The spinless Salpeter equation for a particle of mass 1 in a harmonic trap with a soft Coulomb centre

In the continuum in three dimensions (ħ = c = 1), H = √(p² + 1) + V(r), with V = r²/2 − 20/√(1 + r²). Bound the lowest level E for ℓ = 0, 1 and 3. Gaps are relative to the kinetic energy, without the rest mass.

Bounds are rounded outwards (lower ones down, upper ones up). Gaps and other percentages come from the printed numbers.

Two local substitutes for the root give lower bounds. One is Herbst's inequality, which in the sector ℓ is |p| ≥ C/r with C = 2Γ(ℓ/2 + 1)²/Γ(ℓ/2 + ½)². It's applied after √(p² + 1) ≥ s|p| + √(1 − s²) for any s in [0, 1]. The other uses that the square root is operator monotone: for any φ(r), 1 + p² ≥ M = 1 + φ′ + (2ℓ + 2)φ/r − φ², so H ≥ V + √M if M ≥ 0. From above, the root lies below each tangent (1 + p² + μ²)/(2μ), which gives a Schrödinger operator, and Ritz's method can take it exactly in momentum space. All bounds are proved in interval arithmetic. Brackets show the gap to the best bound on the other side.

For ℓ = 0, where the kinetic energy is about 2.24 (uncertified):
- With C = 2/π and s = 0.9, V + 0.9C/r ≥ −17.208, with its minimum at r ≈ 0.31, and the mass adds about 0.436, so E ≥ −16.78 (79%).
- φ = 2.3r/(0.25 + r²) gives M = 1 + 6.9/(0.25 + r²) − 9.89r²/(0.25 + r²)² and E ≥ −15.60 (26%), tightest at r ≈ 0.43.
- φ = 2.54r/(0.25 + r²) − 0.15r/(0.04 + r²) gives M = 1 − 0.45/(0.04 + r²) + 7.62/(0.25 + r²) + 0.2775r²/(0.04 + r²)² + 0.762r²/((0.04 + r²)(0.25 + r²)) − 11.5316r²/(0.25 + r²)² and E ≥ −15.51 (22%), tightest at r ≈ 0 and 0.43.
- The best φ solves a Klein–Gordon problem: a validated node count shows 1 + p² ≥ max(−15.31 − V, 0)², so E ≥ −15.31 (13%).
- The nonrelativistic tangent μ = 1 adds 1 to the level of p²/2 + V, at most −14.236, so E ≤ −13.23 (93%).
- The tangent μ = 3.3 adds about 1.802 to the level of p²/6.6 + V, at most −16.580, so E ≤ −14.77 (24%).
- The radial function e^(−3.6r) has ⟨V⟩ ≈ −18.160 and ⟨p²⟩ = 12.96, so Jensen's inequality would put its kinetic term below 3.737. Its momentum density, ∝ p²/(p² + 12.96)⁴, gives about 3.265, so E ≤ −14.89 (19%).
- Polynomials of 4, 6 and 8 terms times e^(−5r) give E ≤ −15.0167, −15.0211 and −15.0211 (3.5 s).
So −15.31 ≤ E ≤ −15.0211, a gap of 13%. The last Ritz step gained under 0.1% of that.

For ℓ = 1, where the kinetic energy is about 3.33 (uncertified):
- With C = π/2 and s = 0.97, V + 0.97C/r ≥ −14.752, with its minimum at r ≈ 0.46, and the mass adds about 0.243, so E ≥ −14.51 (43%).
- φ = 3.6r/(0.25 + r²) gives M = 1 + 18/(0.25 + r²) − 20.16r²/(0.25 + r²)² and E ≥ −13.69 (18%), tightest at r ≈ 0.55.
- φ = 2.4r/(0.25 + r²) + 2.4r/(1 + r²) gives M = 1 + 12/(0.25 + r²) + 12/(1 + r²) − 10.56r²/(0.25 + r²)² − 11.52r²/((1 + r²)(0.25 + r²)) − 10.56r²/(1 + r²)² and E ≥ −13.56 (14%), tightest at r ≈ 0.50.
- The best φ gives E ≥ −13.24 (4.5%).
- The nonrelativistic tangent μ = 1 adds 1 to the level of p²/2 + V, at most −11.052, so E ≤ −10.05 (96%).
- The tangent μ = 4.4 adds about 2.314 to the level of p²/8.8 + V, at most −15.176, so E ≤ −12.86 (11%).
- The radial function r e^(−4.6r) has ⟨V⟩ ≈ −17.300 and ⟨p²⟩ = 21.16, so Jensen's inequality would put its kinetic term below 4.708. Its momentum density, ∝ p⁴/(p² + 21.16)⁶, gives about 4.307, so E ≤ −12.99 (7.5%).
- Polynomials of 4, 6 and 8 terms times r e^(−6r) give E ≤ −13.0861, −13.0898 and −13.0898 (3.6 s).
So −13.24 ≤ E ≤ −13.0898, a gap of 4.5%. The last Ritz step gained under 0.1% of that.

For ℓ = 3, where the kinetic energy is about 4.98 (uncertified):
- With C = 9π/8 and s = 0.99, V + 0.99C/r ≥ −11.175, with its minimum at r ≈ 0.65, and the mass adds about 0.141, so E ≥ −11.04 (21%).
- φ = 13.8r e^(−r) gives M = 1 + 124.2e^(−r) − 13.8r e^(−r) − 190.44r²e^(−2r) and E ≥ −10.38 (7.6%), tightest at r ≈ 0.51.
- φ = 19r e^(−r) − 2.2r e^(−0.5r) gives M = 1 − 19.8e^(−0.5r) + 1.1r e^(−0.5r) + 171e^(−r) − 19r e^(−r) − 4.84r²e^(−r) + 83.6r²e^(−1.5r) − 361r²e^(−2r) and E ≥ −10.19 (3.7%), tightest at r ≈ 0.70.
- The best φ gives E ≥ −10.055 (1.0%).
- The nonrelativistic tangent μ = 1 adds 1 to the level of p²/2 + V, at most −5.9499, so E ≤ −4.949 (103%).
- The tangent μ = 6.1 adds about 3.1320 to the level of p²/12.2 + V, at most −12.9396, so E ≤ −9.807 (5.0%).
- The radial function r³ e^(−6.2r) has ⟨V⟩ ≈ −15.9062 and ⟨p²⟩ = 38.44, so Jensen's inequality would put its kinetic term below 6.2802. Its momentum density, ∝ p⁸/(p² + 38.44)¹⁰, gives about 5.9598, so E ≤ −9.946 (2.2%).
- Polynomials of 4, 6 and 8 terms times r³ e^(−10r) give E ≤ −10.00233, −10.00379 and −10.00389 (3.9 s).
So −10.055 ≤ E ≤ −10.00389, a gap of 1.0%. The last Ritz step gained 0.20% of that.

The step from ℓ = 0 to ℓ = 1 is therefore between 1.78 and 2.23.